The order of the levels of the Hellmann pseudopotential

In the continuum in three dimensions, H = −½∇² + V(r) in atomic units, with V(r) = −1/r + 0.5e^(−2r)/r. A level's label starts with its number of radial nodes plus ℓ + 1. In what order do the lowest levels come, and how short a proof does each step have?

Bounds are rounded outwards (lower ones down, upper ones up), and each staircase's heights away from the curve that it bounds, sometimes with an extra margin. Gaps between levels come from the printed numbers.

At a fixed energy ε, w = √r times the radial function obeys w″ = Qw in the variable ln r, with Q = (ℓ + ½)² + 2r²(V − ε). By Sturm's theorem its zeros count the sector's levels below ε, and raising Q can only remove zeros. So a staircase above Q can prove that one level is below ε, and a staircase below Q that the next is above. The table lists consecutive levels from a validated integration, with the running number of states, not counting spin. It then gives the gap to the next level, between the middles of their intervals and relative to the lower one's binding energy, a separating ε, and the fewest steps found for the two staircases, with at most 60 each and round radii.

level | E between | states | gap | ε | steps
1s | −0.4029 and −0.4028 | 1 | 69% | −0.17 | 4 + 3
2p | −0.1236 and −0.1235 | 4 | 8.6% | −0.12 | 48 + 43
2s | −0.1130 and −0.1129 | 5 | 51% | −0.07 | 7 + 3
3d | −0.055543 and −0.055542 | 10 | 0.82% | – | none found
3p | −0.055086 and −0.055085 | 13 | 5.7% | – | none found
3s | −0.05194 and −0.05193 | 14 | 40% | −0.037 | 10 + 3
4f | −0.03124993 and −0.03124992 | 21 | 0.024% | – | none found
4d | −0.03124233 and −0.03124232 | 26 | 0.63% | – | none found
4p | −0.031046 and −0.031045 | 29 | – | – | –

Three of these pairs of staircases are written out below. On a step of height ±k², let a be k times its length in ln r. Then y = w′/w becomes k(y + k tanh a)/(k + y tanh a) for +k², and k(y − k tan a)/(k + y tan a) for −k². A finite first step starts w at y = k, and the last step adds a zero if it's entered with y < −k. A wall is an infinitely high step, which starts w at zero or ends the count. Each row gives the radius where a step ends, its height (proved in interval arithmetic), a, the new y and the zeros so far. The proof itself uses unrounded a and y.

For 1s < −0.17, Q = 0.25 − 2r + 0.34r² + r e^(−2r), and a staircase above Q must give at least one zero:
r | height | a | y | zeros
1.05 | 0.26 | – | 0.5099 | 0
4.9 | −1.34 | 1.783 | −5.638 | 0
8.8 | 8.98 | 1.755 | 3.647 | 1
∞ | wall | – | – | 1

For 2p > −0.17, Q = 2.25 − 2r + 0.34r² + r e^(−2r), and a staircase below Q must give no zeros:
r | height | a | y | zeros
1.2 | 0.448 | – | 0.6693 | 0
6.8 | −0.684 | 1.435 | −0.7770 | 0
∞ | 4.371 | – | k ≈ 2.091 | 0

For 2s < −0.07, Q = 0.25 − 2r + 0.14r² + r e^(−2r), and a staircase above Q must give at least two zeros:
r | height | a | y | zeros
0.44 | 0.26 | – | 0.5099 | 0
0.87 | −0.42 | 0.4418 | 0.1482 | 0
1.4 | −1.23 | 0.5276 | −0.4621 | 0
4.3 | −2.19 | 1.661 | 3.575 | 1
10 | −5.74 | 2.022 | −4.097 | 1
18 | 9.62 | 1.823 | 4.545 | 2
∞ | wall | – | – | 2

For 3d > −0.07, Q = 6.25 − 2r + 0.14r² + r e^(−2r), and a staircase below Q must give no zeros:
r | height | a | y | zeros
3.5 | 0.968 | – | 0.9839 | 0
13.5 | −0.893 | 1.276 | −0.4802 | 0
∞ | 4.764 | – | k ≈ 2.183 | 0

For 3s < −0.037, Q = 0.25 − 2r + 0.074r² + r e^(−2r), and a staircase above Q must give at least three zeros:
r | height | a | y | zeros
0.32 | 0.3 | – | 0.5477 | 0
0.59 | −0.2 | 0.2736 | 0.3142 | 0
0.94 | −0.7 | 0.3897 | −0.02546 | 0
1.4 | −1.4 | 0.4713 | −0.6354 | 0
4.1 | −2.3 | 1.630 | 3.095 | 1
6.5 | −6.7 | 1.193 | −0.8533 | 1
20.5 | −9.6 | 3.559 | −2.536 | 2
25.5 | −2.6 | 0.3519 | −7.408 | 2
38 | 31.2 | 2.228 | 6.594 | 3
∞ | wall | – | – | 3

For 4f > −0.037, Q = 12.25 − 2r + 0.074r² + r e^(−2r), and a staircase below Q must give no zeros:
r | height | a | y | zeros
7.4 | 1.5 | – | 1.225 | 0
22.5 | −1.27 | 1.253 | −0.5117 | 0
∞ | 4.71 | – | k ≈ 2.170 | 0